Raising a lower bound a few operators at a time: 6 electrons in 6 orbitals of the molecule C=CC(C)=N

The molecule C₄H₇N (SMILES C=CC(C)=N, with its heavy atoms numbered from the left). Bond lengths in Å: C1–C2 1.33; C2–C3 1.46; C3–N 1.27. We keep 6 electrons in 6 delocalized RHF/6-31G orbitals, named by their main parts, and freeze the other 32. Filled in the mean field: 1 = σ(C2–C3), 2 = π(C3–N) + π(C1–C2), 3 = π(C3–N) − π(C1–C2). Empty: 4 = π*(C1–C2) − π*(C3–N), 5 = π*(C1–C2) + π*(C3–N), 6 = σ*(C2–C3).

Let a_p and b_p remove an up and a down electron from orbital p, and E_pq = a_p†a_q + b_p†b_q. Then H = Σ h_pq E_pq + ½ Σ (pq|rs) (E_pq E_rs − δ_qr E_ps) is defined by these rounded integrals, with h_pq = h_qp and (pq|rs) = (qp|rs) = (rs|pq). Any others are set to zero. That can drop small repulsion integrals, apart from their mean field, which we add to h. With that and the rounding, this H is only a model of the active space. Energies are in millihartree.
h11 = −2956, h22 = −2156, h33 = −1897, h44 = −1772, h55 = −1804, h66 = −1899, h16 = 8, h23 = 8, h24 = 252, h25 = −38, h34 = −126, h35 = −223, h45 = 59
(11|11) = 718, (11|22) = 401, (11|33) = 339, (11|44) = 382, (11|55) = 444, (11|66) = 657, (22|22) = 384, (22|33) = 313, (22|44) = 346, (22|55) = 376, (22|66) = 400, (33|33) = 350, (33|44) = 346, (33|55) = 340, (33|66) = 344, (44|44) = 368, (44|55) = 370, (44|66) = 382, (55|55) = 412, (55|66) = 455, (66|66) = 652
(12|12) = 29, (13|13) = 8, (14|14) = 28, (15|15) = 18, (16|16) = 154, (23|23) = 105, (24|24) = 79, (25|25) = 72, (26|26) = 14, (34|34) = 91, (35|35) = 67, (36|36) = 10, (45|45) = 135, (46|46) = 15, (56|56) = 30
(11|16) = −6, (11|23) = −18, (11|24) = −111, (11|25) = 25, (11|34) = 38, (11|35) = 94, (11|45) = −12, (22|16) = −32, (22|23) = 56, (22|24) = −15, (22|34) = 49, (22|35) = 20, (22|45) = −66, (33|16) = 31, (33|23) = −36, (33|24) = 5, (33|25) = −15, (33|34) = −11, (33|35) = 3, (33|45) = 42, (44|16) = 2, (44|23) = −4, (44|25) = −2, (44|45) = 5, (55|16) = −11, (55|23) = 6, (55|24) = −43, (55|25) = 12, (55|34) = 24, (55|35) = 45, (55|45) = −20, (66|16) = −5, (66|23) = −15, (66|24) = −103, (66|25) = 24, (66|34) = 37, (66|35) = 96, (66|45) = −11
(12|13) = −7, (12|14) = −28, (12|15) = 4, (12|26) = −5, (12|36) = −13, (12|46) = 2, (12|56) = −27, (13|14) = 8, (13|15) = 9, (13|26) = −7, (13|36) = 6, (13|46) = 8, (13|56) = 7, (14|15) = −2, (14|26) = 3, (14|36) = 13, (14|56) = 26, (15|26) = −15, (15|36) = 4, (15|46) = 16, (15|56) = −3, (16|23) = −61, (16|24) = 4, (16|25) = −60, (16|34) = 14, (16|35) = 16, (16|45) = 88, (23|24) = 29, (23|34) = 54, (23|35) = −23, (23|45) = −111, (24|25) = −34, (24|35) = −66, (24|45) = −10, (25|34) = −52, (25|35) = 6, (25|45) = −18, (26|36) = −2, (26|46) = −13, (26|56) = 4, (34|35) = 23, (34|45) = −54, (35|45) = 11, (36|46) = 4, (36|56) = 15

E₀ is the lowest energy of this finite-basis H for 6 electrons with total spin 0. ⟨H⟩ is linear in the moments γ_pq = ⟨E_pq⟩ and Γ(pq|rs) = ⟨E_pq E_rs⟩ − δ_qr γ_ps, the spin-free one- and two-electron reduced density matrices (RDMs). As H is real, we can take the state to be real, with γ_pq = γ_qp and Γ(pq|rs) = Γ(rs|pq) = Γ(qp|sr). Minimizing ⟨H⟩ over all values of the moments that meet a chosen set of necessary conditions is a semidefinite program, and gives a lower bound (the variational 2-RDM method, or bootstrap).

Our operators are the excitations E_pq, the triplet excitations M_pq = √6 b_p†a_q, the singlet pairs S_pq = b_q a_p + b_p a_q, the triplet pairs T_pq = √6 a_q a_p, the hole pairs S† and T†, and c_p = √2 a_p and c†. The square roots only clear fractions. Averaging a state over all directions of its spin leaves γ and Γ unchanged, so we always do so, for trial states too. Then γ and Γ determine the averages of our operators' products. Normal ordering gives
⟨E_pq†E_rs⟩ = δ_pr γ_qs + Γ(qp|rs)
⟨M_pq†M_rs⟩ = 3δ_pr γ_qs − Γ(qp|rs) − 2Γ(qs|rp)
⟨S_pq†S_rs⟩ = Γ(pr|qs) + Γ(ps|qr)
⟨T_pq†T_rs⟩ = Γ(pr|qs) − Γ(ps|qr)

The N-representability conditions that we impose are:
- Sum rules, two for the number of electrons and one for the total spin: Σ γ_pp = 6, Σ_r Γ(pq|rr) = 5γ_pq and Σ_r Γ(pr|rq) = −γ_pq.
- Box bounds: 0 ≤ γ_pp ≤ 2, 0 ≤ Γ(pp|qq) ≤ 4, and any other γ is within ±1 and Γ within ±2.
- ⟨A†A⟩ ≥ 0 for each single operator A above.
- The square O†O has ⟨O†O⟩ ≥ 0 for every real combination O of the operators in a chosen basis, so that their moment matrix ⟨A†B⟩ is positive semidefinite. It has a block for each type of operator, and the constant 1 counts as type E. Complete blocks give the P (S, T), Q (S†, T†) and G (E, M) conditions.

This H is small enough to diagonalize, so we do that first. To make a trial state, we take the main kets of the exact lowest state, and optimize and round their amplitudes. This trial state, which we don't normalize, gives an upper bound. In its kets, pq creates the singlet pair a_p†b_q† + a_q†b_p†, and pp creates a_p†b_p†.
ψ = 200|11 22 33⟩ − 36|11 22 44⟩ − 19|11 23 45⟩ − 18|11 33 44⟩ − 15|11 33 55⟩ − 14|22 33 66⟩ − 13|11 22 55⟩ + 8|11 33 45⟩ − 7|11 22 45⟩ + 7|11 44 55⟩ − 4|11 25 34⟩ + 4|16 25 33⟩ − 3|11 24 33⟩ − 3|12 33 56⟩ + 3|13 22 46⟩ − 3|22 33 44⟩ + 3|22 44 66⟩ + 2|11 23 44⟩ − 2|22 33 55⟩ − |11 35 44⟩ + |12 44 56⟩ + |16 22 34⟩ − |16 22 35⟩ + |16 22 45⟩ + |23 45 66⟩ + |33 44 66⟩ + |33 55 66⟩
Its energy is U ≈ −8713.951, and its correlation energy, counted from its first ket, is 76. The orbitals hold 1.99, 1.94, 1.90, 0.11, 0.06 and 0.01 electrons, each rounded separately. By the gap we mean U minus the lower bound, and by a gain or loss a rise or fall of the lower bound. We also solve with complete blocks beforehand, and use that bound and E₀ to judge our progress and decide when to stop.

We start from 36 operators, and add 28 by a quick search that, after each solve, takes the candidate with the highest estimated gain per operator. That gives this basis:
Complete blocks: S†, T†
Block E: E16, E23, E25, E35, E42, E45, E52, E54, E61
Block M: M26, M36, M46, M56
Block S: S16, S22, S23, S33, S34, S35, S44, S45, S55, S66
Block T: T15, T26, T36, T46, T56
The bound is then −8780.2.

At each step we look for single operators or small groups that would rule out the current minimizer, and shortlist them, mainly by cheap estimates that use ψ. We try each candidate by solving again, and keep the one that raises the bound most per operator. Those that we show or work through are picked afterwards: the winner, and a sample that favours large gains and violations. Choices are made before rounding, and ties or very near ties are broken arbitrarily. Gains, losses and computed bounds follow from the rounded gaps, so a very small gain or loss shows as zero. Moments, matrix entries, weights and other diagnostics are each rounded from unrounded values, so they can disagree in the last digits, or show as zero when small. Numbers are computed in floating point unless they are called proved. Proved bounds are rounded outwards, and the windows between them come from the printed numbers, as do percentages. By the minimizer we mean the optimal moments, taken near their analytic centre if they aren't unique.

If a square averages to −v at the minimizer, forcing it up to zero should raise the bound by about kv²/2, where k is its stiffness. A new operator often gains more than that, since it allows other squares too. One extra solve gives the stiffness of every square: 1/k = gᵀ(∇²Φ)⁻¹g, where g is the gradient of that average with respect to the independent moments, and Φ = −μ Σ log det is the interior-point solver's barrier, summed over the blocks and scalar inequalities, at the central path's point with μ = gap/200.

Step 1. The gap is 66.2. We try 30 candidates, and show 9.
The off-diagonal moments that lower the minimizer's energy most, relative to ψ, are γ24 = −0.11 (−0.03 in ψ; coefficient 504 in ⟨H⟩, counting every term with this moment), Γ(24|35) = 0.42 (0.22 in ψ; coefficient −132 in ⟨H⟩), Γ(22|34) = −0.20 (0.00 in ψ; coefficient 98 in ⟨H⟩) and Γ(16|16) = −0.25 (−0.14 in ψ; coefficient 154 in ⟨H⟩).
add | lowest eigenvector of the enlarged matrix | eigenvalue −v | eigenvector's square in ψ | k | kv²/2 | gain
E32 | 0.7 E16 − 0.5 E32 + 0.4 E45 + 0.1 E23 + … | −0.11 | 0.027 | 510 | 3.1 | 6.2
E55 | 0.6 E16 − 0.6 E55 − 0.4 E25 + 0.1 E61 + … | −0.15 | 0.058 | 180 | 2.0 | 3.9
M14 | 0.7 M56 + 0.5 M14 − 0.4 M36 + 0.2 M46 + … | −0.033 | 0.020 | 180 | 0.1 | 0.4
M31 | 0.6 M36 − 0.5 M31 − 0.4 M26 − 0.4 M46 + … | −0.14 | 0.083 | 120 | 1.2 | 3.2
M62 | 0.7 M46 − 0.6 M36 + 0.4 M26 + 0.05 M62 + … | −0.013 | 0.035 | 390 | <0.1 | 0.1
M65 | 0.7 M36 − 0.5 M65 − 0.5 M56 − 0.2 M46 + … | −0.090 | 0.046 | 28 | 0.1 | 0.3
S24 | 0.6 S24 + 0.4 S44 − 0.4 S45 − 0.3 S35 + … | −0.29 | 0.036 | 62 | 2.6 | 9.1
S25 | 0.7 S25 + 0.5 S55 − 0.4 S44 − 0.2 S45 + … | −0.31 | 0.016 | 65 | 3.1 | 5.2
T14 | 0.8 T56 − 0.4 T46 + 0.3 T14 + 0.2 T15 + … | −0.060 | 0.055 | 82 | 0.1 | 0.3
We keep S24.

The dual solution is a certificate: it writes ⟨H⟩ as the bound plus nonnegative terms, such as weighted squares. A term's slack is its value in ψ, so the slacks add up to the gap and show where the bound, or ψ, falls short. In a tight certificate, an operator's square can therefore have a large weight only if the operator nearly annihilates ψ. A certificate's split into squares isn't unique, so squares that we quote in different places can come from different splits.

Step 2. The gap is 57.1. We try 30 candidates, and show 9.
Slack in each block or other part of the certificate, leaving out any that rounds to zero: single operators 1, E 13, M 2, S 4, S† 22, T 3, T† 12.
Terms with most slack, taking at most one from each block: the square of E16 + 0.29 E54 + 0.29 E45 − 0.29 E23 + … with weight 220 has 10; the square of S14† − 0.79 S12† + 0.66 S13† + 0.32 S36† + … with weight 59 has 7.
The minimizer has Γ(24|35) = 0.40 (0.22 in ψ; coefficient −132 in ⟨H⟩) and Γ(16|35) = −0.21 (−0.02 in ψ; coefficient 32 in ⟨H⟩). For A = E35, B = E42, C = E53 and D = E61,
⟨A†A⟩ = γ55 + Γ(35|53) = 0.119
⟨A†B⟩ = Γ(24|35) = 0.398, ⟨B†B⟩ = γ22 + Γ(24|42) = 1.77
⟨A†C⟩ = Γ(35|35) = −0.247, ⟨B†C⟩ = Γ(24|53) = −0.01, ⟨C†C⟩ = γ33 + Γ(35|53) = 1.84
⟨A†D⟩ = Γ(16|35) = −0.213, ⟨B†D⟩ = Γ(16|42) = 0.01, ⟨C†D⟩ = Γ(16|53) = 0.02, ⟨D†D⟩ = γ11 + Γ(16|61) = 1.94
So O = A − 0.2B + 0.1C + 0.1D has ⟨O†O⟩ = −0.023, against 0.036 in ψ.
Adding E53 would give the enlarged matrix the lowest eigenvalue −0.057, whose eigenvector's square has stiffness 1200, which suggests a gain of 1.9. It gains 3.5.
Other candidates:
add | eigenvector | −v | in ψ | k | kv²/2 | gain
E24 | 0.7 E24 − 0.6 E45 − 0.3 E35 + 0.2 E54 + … | −0.13 | 0.052 | 190 | 1.6 | 2.5
E24, E53 | 0.7 E24 − 0.4 E45 − 0.4 E35 − 0.2 E16 + … | −0.20 | 0.043 | 260 | 5.2 | 8.6
E32 | 0.7 E16 − 0.5 E32 + 0.5 E45 + 0.1 E23 + … | −0.10 | 0.024 | 570 | 2.9 | 6.8
M21 | 0.7 M46 − 0.5 M36 + 0.5 M26 + 0.3 M21 + … | −0.017 | 0.037 | 390 | 0.1 | 0.3
M24, M45 | 0.8 M45 + 0.6 M24 | −0.32 | 0.077 | 21 | 1.1 | 1.1
M31 | 0.6 M36 − 0.5 M31 − 0.4 M46 − 0.4 M26 + … | −0.12 | 0.077 | 140 | 1.0 | 2.8
S25 | 0.7 S25 − 0.6 S44 + 0.1 S35 − 0.09 S33 + … | −0.20 | 0.017 | 59 | 1.2 | 1.8
T14 | 0.8 T56 + 0.4 T14 + 0.4 T15 + 0.3 T36 + … | −0.078 | 0.076 | 100 | 0.3 | 0.7
We keep E32, which moves an electron from π(C3–N) + π(C1–C2) to π(C3–N) − π(C1–C2).

Step 3. The gap is 50.3. We try 29 candidates, and show 6.
The minimizer has Γ(24|54) = 0.11 (0.00 in ψ; coefficient −20 in ⟨H⟩), γ44 = 0.15, γ55 = 0.09, Γ(24|42) = −0.12 and Γ(45|54) = −0.04. For O = E24 − 0.9 E45,
⟨O†O⟩ = [γ44 + Γ(24|42)] + 0.81[γ55 + Γ(45|54)] − 1.8Γ(24|54) = 0.030 + 0.041 − 0.198 = −0.127, against 0.11 in ψ.
Adding E24 would give eigenvalue −0.12 and stiffness 190, so we expect 1.4. It gains 3.3.
Other candidates:
add | eigenvector | −v | in ψ | k | kv²/2 | gain
E24, E53 | 0.7 E24 − 0.4 E35 − 0.3 E45 − 0.3 E16 + … | −0.20 | 0.038 | 280 | 5.6 | 10.5
E55 | 0.8 E16 − 0.5 E55 + 0.2 E54 + 0.1 E61 + … | −0.053 | 0.031 | 340 | 0.5 | 1.4
M31 | 0.9 M36 − 0.4 M31 − 0.3 M56 + 0.06 M26 + … | −0.079 | 0.062 | 210 | 0.7 | 2.0
S25 | 0.7 S25 − 0.7 S44 − 0.1 S24 − 0.1 S33 + … | −0.18 | 0.015 | 51 | 0.8 | 1.4
T16, T45 | 0.8 T16 + 0.6 T45 | −0.22 | 0.005 | 40 | 1.0 | 1.5
We keep E24 and E53. To see why E24 and E53 go together, note that E24|11 23 45⟩ = −E53|11 22 33⟩ and E24|11 25 34⟩ = −E53|11 22 33⟩. In ψ, |11 23 45⟩, |11 25 34⟩ and |11 22 33⟩ have amplitudes −19, −4 and 200, so they cancel in E24 − 0.12 E53. Its square averages to 0.020 in ψ, against 0.045 for E24 alone. The new certificate has E53 in the square of E16 − 0.85 E24 + 0.58 E35 + 0.19 E53 + …, with weight 52, and its cross terms with E53 supply 20 of the coefficient 32 of Γ(16|35) in ⟨H⟩.

Step 4. The gap is 39.8. We try 30 candidates, and show 12.
Slack by part: single operators 0.8, E 6.3, M 1.6, S 2.3, S† 16.9, T 2.6, T† 9.3.
(a) The minimizer has Γ(26|56) = −0.085 (0.00 in ψ; coefficient 8 in ⟨H⟩), Γ(22|55) = 0.07, Γ(25|52) = −0.03 and Γ(66|66) = 0.04. For O = S25 + 0.9 S66,
⟨O†O⟩ = [Γ(22|55) + Γ(25|52)] + 1.62Γ(66|66) + 3.6Γ(26|56) = 0.04 + 0.06 − 0.31 = −0.21, against 0.037 in ψ.
Adding S25 would give eigenvalue −0.14 and stiffness 28, so we expect 0.3. It gains 0.7.
(b) The minimizer has Γ(16|22) = 0.11 (0.00 in ψ; coefficient −64 in ⟨H⟩) and Γ(16|33) = −0.05 (0.00 in ψ; coefficient 62 in ⟨H⟩). For A = E16, B = E22, C = E33 and D = E61,
⟨A†A⟩ = γ66 + Γ(16|61) = 0.054
⟨A†B⟩ = Γ(16|22) = 0.114, ⟨B†B⟩ = γ22 + Γ(22|22) = 3.81
⟨A†C⟩ = Γ(16|33) = −0.053, ⟨B†C⟩ = Γ(22|33) = 3.64, ⟨C†C⟩ = γ33 + Γ(33|33) = 3.70
⟨A†D⟩ = Γ(16|16) = −0.25, ⟨B†D⟩ = Γ(16|22) = 0.11, ⟨C†D⟩ = Γ(16|33) = −0.05, ⟨D†D⟩ = γ11 + Γ(16|61) = 1.96
So O = A − 0.5B + 0.5C + 0.2D has ⟨O†O⟩ = −0.11, against 0.094 in ψ.
Adding E22 and E33 would give eigenvalue −0.11 and stiffness 420, so we expect 2.5. They gain 6.1, and separately they gain 0.5 and 0.4.
(c) The minimizer has γ55 = 0.08, γ66 = 0.042, Γ(22|66) = 0.05, Γ(26|62) = −0.04, Γ(55|66) = 0.03 and Γ(56|65) = −0.03. For O = M26 − 0.8 M65,
⟨O†O⟩ = [3γ66 − 2Γ(22|66) − Γ(26|62)] + 0.64[3γ55 − 2Γ(55|66) − Γ(56|65)] + 4.8Γ(26|56) = 0.07 + 0.13 − 0.41 = −0.21, against 0.11 in ψ.
Adding M65 would give eigenvalue −0.14 and stiffness 11, so we expect 0.1. It gains 0.2. The new minimizer satisfies this square mainly by moving Γ(26|56) from −0.085 to −0.008.
Gains from other candidates: E22, E33 and E43 → 7.7; E34 → 0.8; E43 → 1.7; E55 → 1.4; E66 → 0.8; M12 → 0.3; M21 → 0.4; M41 → 0.7; T16 and T45 → 1.4.
We keep E22 and E33.

Step 5. The gap is 33.7. We try 29 candidates, and show 11.
Terms with most slack: the square of S14† − 0.57 S12† + 0.28 S13† − 0.22 S15† + … with weight 100 has 5; the square of E16 − 0.34 E25 + 0.26 E45 + 0.23 E54 + … with weight 281 has 4.2; the square of T46 + 0.99 T15 − 0.73 T26 + 0.27 T56 + … with weight 17 has 2.3.
(a) The minimizer has Γ(16|44) = −0.06 (0.00 in ψ; coefficient 4 in ⟨H⟩) and Γ(16|16) = −0.24 (−0.14 in ψ; coefficient 154 in ⟨H⟩). For A = E16, B = E44 and C = E61,
⟨A†A⟩ = γ66 + Γ(16|61) = 0.0501
⟨A†B⟩ = Γ(16|44) = −0.0605, ⟨B†B⟩ = γ44 + Γ(44|44) = 0.185
⟨A†C⟩ = Γ(16|16) = −0.239, ⟨B†C⟩ = Γ(16|44) = −0.061, ⟨C†C⟩ = γ11 + Γ(16|61) = 1.97
So O = A + 0.4B + 0.13C has ⟨O†O⟩ = −0.0039, against 0.043 in ψ.
Adding E44 would give eigenvalue −0.028 and stiffness 330, so we expect 0.1. It gains 0.7.
(b) The minimizer has Γ(16|34) = −0.22 (−0.01 in ψ; coefficient 28 in ⟨H⟩) and Γ(16|16) = −0.24 (−0.14 in ψ; coefficient 154 in ⟨H⟩). For A = E16, B = E43, C = E52 and D = E61,
⟨A†A⟩ = γ66 + Γ(16|61) = 0.050
⟨A†B⟩ = Γ(16|34) = −0.220, ⟨B†B⟩ = γ33 + Γ(34|43) = 1.86
⟨A†C⟩ = Γ(16|25) = 0.157, ⟨B†C⟩ = Γ(25|43) = −0.01, ⟨C†C⟩ = γ22 + Γ(25|52) = 1.90
⟨A†D⟩ = Γ(16|16) = −0.239, ⟨B†D⟩ = Γ(16|43) = −0.01, ⟨C†D⟩ = Γ(16|52) = −0.04, ⟨D†D⟩ = γ11 + Γ(16|61) = 1.97
So O = A + 0.1B − 0.1C + 0.1D has ⟨O†O⟩ = −0.015, against 0.024 in ψ.
Adding E43 would give eigenvalue −0.045 and stiffness 500, so we expect 0.5. It gains 1.6.
Gains from other candidates: E11 → 0.6; E15 and E46 → 1.7; M14 → 1.1; M15 → 1.0; M16, M45 and M54 → 4.4; M65 → 0.3; S11 → 0.8; T14 → 0.5; T16 and T45 → 1.8.
We keep E43.

Step 6. The gap is 32.1. We try 28 candidates, and show 8.
Off the diagonal, the energy is lowered most by Γ(16|16) = −0.24 (−0.14 in ψ; coefficient 154 in ⟨H⟩), Γ(14|65) = −0.18 (0.00 in ψ; coefficient 52 in ⟨H⟩) and Γ(11|24) = −0.01 (−0.05 in ψ; coefficient −222 in ⟨H⟩).
add | eigenvector | −v | in ψ | k | kv²/2 | gain
E34 | 0.8 E34 − 0.4 E25 + 0.3 E54 + 0.3 E16 + … | −0.056 | 0.0088 | 750 | 1.2 | 1.9
M14 | 0.7 M56 + 0.7 M14 − 0.2 M36 − 0.08 M46 + … | −0.11 | 0.019 | 120 | 0.7 | 1.1
M16, M45, M54 | 0.7 M16 − 0.6 M54 − 0.5 M45 | −0.42 | 0.047 | 32 | 2.8 | 4.0
M62 | 0.5 M46 + 0.5 M56 + 0.5 M26 − 0.06 M62 + … | −0.014 | 0.041 | 610 | 0.1 | 0.2
M65 | 0.7 M26 − 0.6 M65 + 0.2 M46 + … | −0.23 | 0.071 | 9.1 | 0.2 | 0.3
S25 | 0.7 S25 + 0.7 S66 + 0.2 S55 − 0.09 S44 + … | −0.18 | 0.025 | 21 | 0.3 | 0.6
T13 | 0.9 T46 + 0.4 T15 − 0.3 T56 + 0.04 T13 + … | −0.0091 | 0.036 | 770 | <0.1 | 0.2
T16, T45 | 0.8 T16 + 0.6 T45 | −0.30 | 0.005 | 37 | 1.7 | 1.7
We keep E34. Note that E34|11 22 44⟩ = E43|11 22 33⟩. These kets have amplitudes −36 and 200 in ψ, so they cancel in E34 + 0.18 E43. Its square averages to 0.0094 in ψ, against 0.070 for E34 alone. The new certificate has E34 in the square of E34 − 0.94 E25 − 0.47 E23 + 0.22 E43 + …, with weight 24, and its cross terms with E34 supply −45 of the coefficient −104 of Γ(25|43) in ⟨H⟩.

Step 7. The gap is 30.2. We try 28 candidates, and show 7.
add | eigenvector | −v | in ψ | k | kv²/2 | gain
E14, E56 | 0.7 E56 + 0.7 E14 | −0.15 | 0.009 | 140 | 1.6 | 1.2
E55 | 0.8 E16 − 0.5 E55 − 0.2 E25 + 0.1 E61 + … | −0.064 | 0.035 | 330 | 0.7 | 1.2
M14 | 0.7 M56 + 0.7 M14 − 0.3 M26 − 0.1 M36 + … | −0.11 | 0.018 | 140 | 0.8 | 1.1
M15 | 0.7 M46 − 0.7 M15 + 0.1 M26 + 0.1 M36 + … | −0.12 | 0.023 | 120 | 0.9 | 0.9
M64 | 0.7 M26 + 0.7 M46 + 0.2 M64 − 0.08 M56 + … | −0.021 | 0.038 | 200 | <0.1 | 0.2
M65 | 0.7 M26 − 0.6 M65 + 0.2 M46 − 0.1 M56 + … | −0.26 | 0.072 | 8.8 | 0.3 | 0.4
T16, T45 | 0.8 T16 + 0.6 T45 | −0.29 | 0.005 | 36 | 1.5 | 1.7
We keep E55.

Step 8. The gap is 29.00. We try 26 candidates, and show 8.
Slack by part: single operators 0.5, E 4.9, M 1.7, S 1.7, S† 12.8, T 2.1, T† 5.3.
(a) The minimizer has Γ(26|56) = −0.11 (0.00 in ψ; coefficient 8 in ⟨H⟩), Γ(22|55) = 0.05, Γ(25|52) = −0.01 and Γ(66|66) = 0.03. For O = S25 + 0.9 S66,
⟨O†O⟩ = [Γ(22|55) + Γ(25|52)] + 1.62Γ(66|66) + 3.6Γ(26|56) = 0.04 + 0.05 − 0.40 = −0.31, against 0.037 in ψ.
Adding S25 would give eigenvalue −0.19 and stiffness 21, so we expect 0.38. It gains 1.00.
(b) The minimizer has Γ(15|46) = −0.19 (0.00 in ψ; coefficient 32 in ⟨H⟩), Γ(15|64) = 0.16 (0.00 in ψ; coefficient 32 in ⟨H⟩), γ44 = 0.12, γ55 = 0.06, γ66 = 0.03, Γ(15|51) = −0.06, Γ(46|46) = 0.00 and Γ(46|64) = −0.02. For O = E15 − 0.7 E46 + 0.6 E64,
⟨O†O⟩ = [γ55 + Γ(15|51)] + 0.49[γ66 + Γ(46|64)] + 0.36[γ44 + Γ(46|64)] − 1.4Γ(15|64) + 1.2Γ(15|46) − 0.84Γ(46|46) = 0.00 + 0.00 + 0.04 − 0.22 − 0.23 + 0.00 = −0.41, against 0.048 in ψ.
Adding E15, E46 and E64 would give eigenvalue −0.22 and stiffness 100, so we expect 2.4. They gain 2.96, though none of them helps alone.
(c) The minimizer has Γ(15|46) = −0.19 (0.00 in ψ; coefficient 32 in ⟨H⟩) and Γ(14|56) = −0.08 (0.00 in ψ; coefficient 52 in ⟨H⟩). For A = M16, B = M54 and C = M45,
⟨A†A⟩ = 3γ66 − 2Γ(11|66) − Γ(16|61) = 0.07
⟨A†B⟩ = −2Γ(15|46) − Γ(16|45) = 0.40, ⟨B†B⟩ = 3γ44 − 2Γ(44|55) − Γ(45|54) = 0.18
⟨A†C⟩ = −2Γ(14|56) − Γ(16|54) = 0.16, ⟨B†C⟩ = −3Γ(45|45) = −0.07, ⟨C†C⟩ = 3γ55 − 2Γ(44|55) − Γ(45|54) = 0
So O = A − 0.8B − 0.6C has ⟨O†O⟩ = −0.71, against 0.10 in ψ.
Adding M16, M45 and M54 would give eigenvalue −0.36 and stiffness 32, so we expect 2.1. They gain 3.40, though none of them helps alone.
Gains from other candidates: M64 → 0.08; M65 → 0.36; S11 → 0.86; T13 → 0.33; T16 and T45 → 1.56.
We keep M16, M45 and M54.

Step 9. The gap is 25.60. We try 29 candidates, and show 9.
add | eigenvector | −v | in ψ | k | kv²/2 | gain
E11 | 0.5 E24 − 0.4 E11 − 0.4 E35 − 0.3 E25 + … | −0.030 | 0.014 | 1800 | 0.81 | 1.46
M14 | 0.7 M56 + 0.7 M14 − 0.2 M46 − 0.2 M26 + … | −0.14 | 0.019 | 130 | 1.3 | 1.24
M15 | 0.7 M46 − 0.7 M15 − 0.1 M56 + 0.1 M26 + … | −0.12 | 0.024 | 130 | 0.94 | 1.15
M34 | 0.9 M45 − 0.4 M16 + 0.3 M54 + 0.1 M34 | −0.0057 | 0.028 | 1700 | 0.03 | 0.12
M64 | 0.8 M26 + 0.6 M46 + 0.2 M64 − 0.2 M56 + … | −0.018 | 0.033 | 210 | 0.03 | 0.12
M65 | 0.7 M26 − 0.6 M65 + 0.2 M46 − 0.2 M56 + … | −0.21 | 0.069 | 8.7 | 0.19 | 0.33
S11 | 0.8 S66 + 0.4 S44 − 0.3 S24 + 0.1 S11 + … | −0.049 | 0.035 | 260 | 0.31 | 0.95
S25 | 0.7 S25 + 0.7 S66 − 0.2 S24 + 0.1 S45 + … | −0.18 | 0.023 | 21 | 0.34 | 1.42
T16, T45 | 0.8 T16 + 0.7 T45 | −0.35 | 0.005 | 38 | 2.3 | 2.13
We keep E11, which counts the electrons in σ(C2–C3). The new certificate has E11 in the square of E24 − 0.53 E35 − 0.48 E25 − 0.23 E11 + 0.17 E42 + …, with weight 75, and its cross terms with E11 supply −40 of the coefficient −222 of Γ(11|24) in ⟨H⟩.

Step 10. The gap is 24.14. We try 30 candidates, and show 12.
Terms with most slack: the square of E16 − 0.28 E25 + 0.23 E45 + 0.22 E54 + … with weight 314 has 3.7; the square of S11† + 0.25 S25† + 0.24 S22† − 0.18 S34† + … with weight 100 has 2.7.
(a) The minimizer has Γ(15|64) = 0.194 (0.00 in ψ; coefficient 32 in ⟨H⟩), γ44 = 0.123, γ66 = 0.029, Γ(11|44) = 0.19, Γ(14|41) = −0.10, Γ(14|65) = −0.19, Γ(55|66) = 0.03 and Γ(56|65) = −0.03. For O = M56 + 0.9 M14,
⟨O†O⟩ = [3γ66 − 2Γ(55|66) − Γ(56|65)] + 0.81[3γ44 − 2Γ(11|44) − Γ(14|41)] − 1.8[Γ(14|65) + 2Γ(15|64)] = 0.06 + 0.07 − 0.36 = −0.23, against 0.036 in ψ.
Adding M14 would give eigenvalue −0.13 and stiffness 140, so we expect 1.2. It gains 1.21.
(b) The minimizer has Γ(26|56) = −0.09 (0.00 in ψ; coefficient 8 in ⟨H⟩), Γ(22|55) = 0.03, Γ(25|52) = −0.01 and Γ(66|66) = 0.03. For O = S25 + 0.9 S66,
⟨O†O⟩ = [Γ(22|55) + Γ(25|52)] + 1.62Γ(66|66) + 3.6Γ(26|56) = 0.02 + 0.05 − 0.32 = −0.25, against 0.037 in ψ.
Adding S25 would give eigenvalue −0.17 and stiffness 21, so we expect 0.30. It gains 0.87.
(c) The minimizer has Γ(11|66) = 0.01, Γ(16|61) = 0.01, Γ(44|55) = 0.10 and Γ(45|54) = −0.02. For O = T16 + 0.9 T45,
⟨O†O⟩ = [Γ(11|66) − Γ(16|61)] + 0.81[Γ(44|55) − Γ(45|54)] + 1.8[Γ(14|65) − Γ(15|64)] = 0.00 + 0.10 − 0.69 = −0.59, against 0.010 in ψ.
Adding T16 and T45 would give eigenvalue −0.33 and stiffness 39, so we expect 2.1. They gain 2.00, though neither helps alone.
Gains from other candidates: E14 and E56 → 1.90; E66 → 1.05; M13 → 0.08; M15 → 1.04; M55 → 0.12; M64 → 0.10; M65 → 0.32; S11 → 0.85; T13 → 0.08.
We keep M14. Since M14 puts an electron into the nearly full σ(C2–C3), it nearly annihilates ψ, and its square averages to only 0.0038 there. The new certificate has M14 in the square of M36 − 0.89 M56 + 0.59 M26 − 0.51 M14 + …, with weight 14, and its cross terms with M14 supply 15 of the coefficient 26 of Γ(14|63) in ⟨H⟩.

Step 11. The gap is 22.93. We try 29 candidates, and show 8.
Off the diagonal, the energy is lowered most by Γ(16|16) = −0.23 (−0.14 in ψ; coefficient 154 in ⟨H⟩), Γ(16|25) = 0.17 (0.10 in ψ; coefficient −120 in ⟨H⟩) and Γ(24|35) = 0.27 (0.22 in ψ; coefficient −132 in ⟨H⟩).
add | eigenvector | −v | in ψ | k | kv²/2 | gain
E66 | 0.6 E24 − 0.5 E66 − 0.3 E35 + 0.3 E55 + … | −0.023 | 0.010 | 2100 | 0.56 | 1.02
M23 | 0.9 M45 − 0.3 M16 − 0.3 M23 + 0.2 M54 | −0.0056 | 0.029 | 1400 | 0.02 | 0.10
M25 | 0.7 M45 − 0.6 M16 + 0.3 M54 − 0.2 M25 | −0.0068 | 0.022 | 1500 | 0.03 | 0.10
M51 | 0.8 M26 + 0.6 M46 − 0.08 M36 + 0.05 M51 + … | −0.012 | 0.017 | 6600 | 0.48 | 0.46
M55 | 0.7 M55 + 0.5 M16 − 0.4 M45 − 0.4 M54 | −0.037 | 0.064 | 75 | 0.05 | 0.13
M65 | 0.7 M26 − 0.6 M65 + 0.2 M46 − 0.1 M56 + … | −0.20 | 0.069 | 9.1 | 0.18 | 0.33
S25 | 0.7 S25 + 0.7 S66 − 0.2 S24 − 0.1 S16 + … | −0.17 | 0.022 | 22 | 0.32 | 0.98
T16, T45 | 0.8 T16 + 0.6 T45 | −0.11 | 0.005 | 130 | 0.79 | 0.84
We keep E66, which counts the electrons in σ*(C2–C3). The sum E11 + E66 counts the electrons in σ(C2–C3) and σ*(C2–C3) together, and that number fluctuates much less than its parts: its variance is 0.0012 in ψ, against 0.023 for E66 alone. The new certificate has E66 in the square of E24 − 0.5 E35 − 0.31 E25 − 0.3 E66 − 0.25 E11 + 0.16 E42 + …, with weight 81, and its cross terms with E66 supply −57 of the coefficient −206 of Γ(24|66) in ⟨H⟩.

Step 12. The gap is 21.91. We try 32 candidates, and show 9.
add | eigenvector | −v | in ψ | k | kv²/2 | gain
1 | 0.6 E24 − 0.3 E66 − 0.3 E11 + 0.6 + … | −0.0045 | 0.0026 | 43000 | 0.44 | 0.87
E14, E56, E63 | 0.7 E14 + 0.7 E56 + 0.08 E63 | −0.075 | 0.015 | 540 | 1.5 | 1.02
M21 | 0.7 M56 + 0.6 M14 + 0.2 M36 − 0.2 M21 + … | −0.0055 | 0.021 | 600 | 0.01 | 0.05
M44 | 0.7 M44 − 0.6 M16 + 0.3 M54 + 0.2 M45 | −0.010 | 0.069 | 64 | <0.01 | 0.00
M51 | 0.8 M26 + 0.6 M46 − 0.1 M36 + 0.05 M51 + … | −0.011 | 0.017 | 3900 | 0.24 | 0.25
M65 | 0.7 M26 − 0.6 M65 + 0.2 M46 − 0.1 M56 + … | −0.20 | 0.068 | 10 | 0.20 | 0.32
S11 | 0.8 S66 + 0.4 S55 + 0.3 S44 + 0.1 S11 + … | −0.038 | 0.032 | 250 | 0.18 | 0.76
S25 | 0.7 S25 + 0.7 S66 − 0.1 S24 − 0.07 S16 + … | −0.16 | 0.025 | 23 | 0.29 | 0.64
T16, T45 | 0.8 T16 + 0.6 T45 | −0.10 | 0.005 | 160 | 0.80 | 0.94
We keep the constant.

In tables, O combines the new operators, and perhaps some already in the basis, so that its square has a negative average at the minimizer.

Steps 13 to 15, showing only what we keep:
step | gap | add | O | ⟨O†O⟩ | in ψ | gain
13 | 21.04 | M34, M43, M52, M61 | M16 + 0.9 M34 − 0.2 M43 − 0.2 M61 + 0.1 M52 | −0.31 | 0.10 | 3.44
14 | 17.60 | S11 | S55 + S66 + 0.9 S44 + 0.2 S11 + 0.2 S22 + 0.2 S33 | −0.078 | 0.061 | 0.92
15 | 16.68 | S25 | S25 + 0.9 S66 | −0.31 | 0.037 | 0.80

At step 7 we also tried adding many operators at once and pruning them, but got no better small group. With 22 operators added, the bound is −8729.83 and the gap is 15.88. We stop here to keep the program small.

To judge what completing one block would gain, we can add up kv²/2 over the negative eigenvectors that it would have at the last minimizer:
block | lowest eigenvalue | Σ kv²/2 | gain
E | −0.071 | 3.8 | 5.26
M | −0.14 | 3.1 | 5.20
S | −0.049 | 1.0 | 3.21
T | −0.055 | 0.71 | 1.09
Completing every block, which gives all of P, Q and G, would leave a gap of 7.73. Adding the T1 and T2 conditions as well, ⟨O†O + OO†⟩ ≥ 0 for every cubic O, would leave 1.312.

The sum-of-squares certificate for the conditions that we chose, rounded to rational numbers and verified in exact arithmetic, proves E₀ ≥ −8729.83. These are some of its main squares:
weight | operator | slack
427 | E16 + 0.17 E54 + 0.15 E45 − 0.12 E32 + … | 1.8
125 | E24 − 0.63 E66 − 0.59 E35 + 1.32 + … | 0.4
94 | S45 + 0.31 S16 − 0.19 S25 − 0.18 S23 + … | 0.3
87 | E25 − 0.52 E34 − 0.28 E35 + 0.35 + … | 0.6
55 | E34 − 0.95 E45 + 0.58 E23 − 0.7 + … | 0.5
25 | S44 + 0.97 S55 + 0.26 S33 + 0.18 S22 + … | 0.3
Since E16 takes an electron from the nearly empty σ*(C2–C3), it nearly annihilates ψ, and its square averages to only 0.016 there.

With the trial state, we have proved −8729.83 ≤ E₀ ≤ −8713.95, a window of 15.88, or 21% of ψ's correlation energy. Our earlier diagonalization gave E₀ ≈ −8715.14, so the lower bound is off by 14.69 and the upper by 1.19.